Zero-point energy of singlet SiCl₂ with the exact kinetic energy

In singlet SiCl₂, let ρ₁ and ρ₂ be the vectors from the central Si to the two Cl atoms, in units of 2.095 Å, and θ the angle between them. Put uᵢ = 1/|ρᵢ|, zᵢ = 1 − uᵢ and d = cos θ + 0.208. With the commonest isotopes and the centre of mass removed, in cm⁻¹,

H = −0.1098(∇₁² + ∇₂²) − (0.3705∇₁ + 0.3705∇₂)² + V₁ + V₂ + 0.1098(u₁² + u₂²)(120000d² + 56000d³) + W,
Vᵢ = 249000zᵢ² − 319000zᵢ³ + 10000000zᵢ⁶,
W = 57000z₁z₂ − 8800(z₁u₁d + z₂u₂d).

The potential was fitted to B3LYP/def2-TZVPP gradients near equilibrium, except for the sixth powers, which were added to keep each Vᵢ above most of its quadratic term. The rounded numbers define H. Bound the lowest of its levels E₀ ≤ E₁ ≤ … with zero angular momentum and no exchange symmetry imposed. All claims are about this model, not about experiment.

Bounds, including any figure marked "at least", are rounded outwards (lower ones down, upper ones up), and the coefficients of inequalities in the safe direction. Gaps and percentages come from the printed bounds.

Three steps lead to a solvable operator below H. The term with the sum of gradients is the central Si atom's kinetic energy, which is nonnegative and is dropped. By Sturm's theorem Vᵢ ≥ 201000zᵢ². And completing squares, 57000z₁z₂ ≥ −28500(z₁² + z₂²) and −8800zᵢuᵢd ≥ −8400zᵢ² − 21000·0.1098uᵢ²d².

At zero angular momentum ψ depends only on the lengths ρᵢ and on c = cos θ, and on ρ₁ρ₂ψ each −∇ᵢ² acts as −∂²/∂ρᵢ² + uᵢ²L², with L² = −∂_c(1 − c²)∂_c. What is left therefore separates, since both bonds see the same angular operator L² + 99000d² + 56000d³. Its lowest levels λ are at least 306.73 and 919.6, as found in Legendre polynomials with the potential among high degrees replaced by its minimum.

Each bond is then a Kratzer problem k(−∂²/∂ρ² + λu²) + Dz², with levels D(1 − g/n²) for g = D/k and n = v + ½ + √(g + λ + ¼), v = 0, 1, …. For Si–Cl, k = 0.1098 and D = 201000 − 28500 − 8400 = 164100, so g ≈ 1494540 and the lowest has n − √g ≈ 0.625547 and an energy of at least 167.8. Adding the two bonds' energies at the same λ, for quanta (v₁, v₂, angular), gives E₀ ≥ 335.6 from (0, 0, 0), E₁ ≥ 469.92 from (0, 0, 1), E₂ ≥ 603.33 from (0, 1, 0) and E₃ ≥ 603.33 from (1, 0, 0) (300 ms).

That bound on E₀ is 257 under the best upper bound below, or 43% of E₀. In the best trial state below (uncertified), the central atom's kinetic energy accounts for 150 of it, the lowered stretching curves for 47 and the cross terms for 40; the other 20 is gained by relaxing the state.

Temple's inequality needs a bound on E₁ above E₀ ≈ 592.3, and 469.92 is below it. Call the separable operator H₀. The levels of H₀ + t(H − H₀) rise with t, so a lower bound at one t holds at all larger t, and for H. If at some t a level's Ritz value is under the known bound on the next, Lehmann's method bounds that level and all lower ones from below. Starting from the separable state (0, 0, 3), with 520 functions (30 s):

t | known | Ritz value of the level beneath, at this t | new bounds
0.24 | E₅ ≥ 736.46 | 727.5 | E₄ ≥ 727.4, E₂ ≥ 713.3
0.72 | E₂ ≥ 713.3 | 706.0 | E₁ ≥ 705.9

Now take ρ₁^1005.2 exp(−1004ρ₁) ρ₂^1005.2 exp(−1004ρ₂) (1 − cos θ)^129(1 + cos θ)^85 times a polynomial in ρ₁, ρ₂ and cos θ. All integrals are rational multiples of its norm (4.3 s). The Ritz energy ε is an upper bound, and with E₁ ≥ 705.9 and the variance σ², Temple's lower bound is ε − σ²/(705.9 − ε), provided that the denominator is positive.

degree | functions | ε | σ² | Temple's bound | gap/E₀
0 | 1 | 613.0 | 13820 | 464.2 | 25%
2 | 10 | 594 | 1870 | 577 | 2.9%
4 | 35 | 592.5 | 208.9 | 590.5 | 0.34%
6 | 84 | 592.30 | 18.51 | 592.13 | 0.029%
8 | 165 | 592.289 | 1.419 | 592.276 | 0.0022%
10 | 286 | 592.28816 | 0.1015 | 592.28726 | 0.00015%

So 592.28726 ≤ E₀ ≤ 592.28816 for singlet SiCl₂. The harmonic frequencies of this H are 501.54, 493.05 and 193.29, and half their sum, 593.94, is too high by at least 1.6. The best state has ⟨zᵢ⟩ = 0.00192 and ⟨d⟩ = −0.00069, uncertified.

Gaps and ratios use the printed bounds unless stated. Intermediate decimals and uncertified values are each rounded from full precision. The final lower bound is the row of degree 10.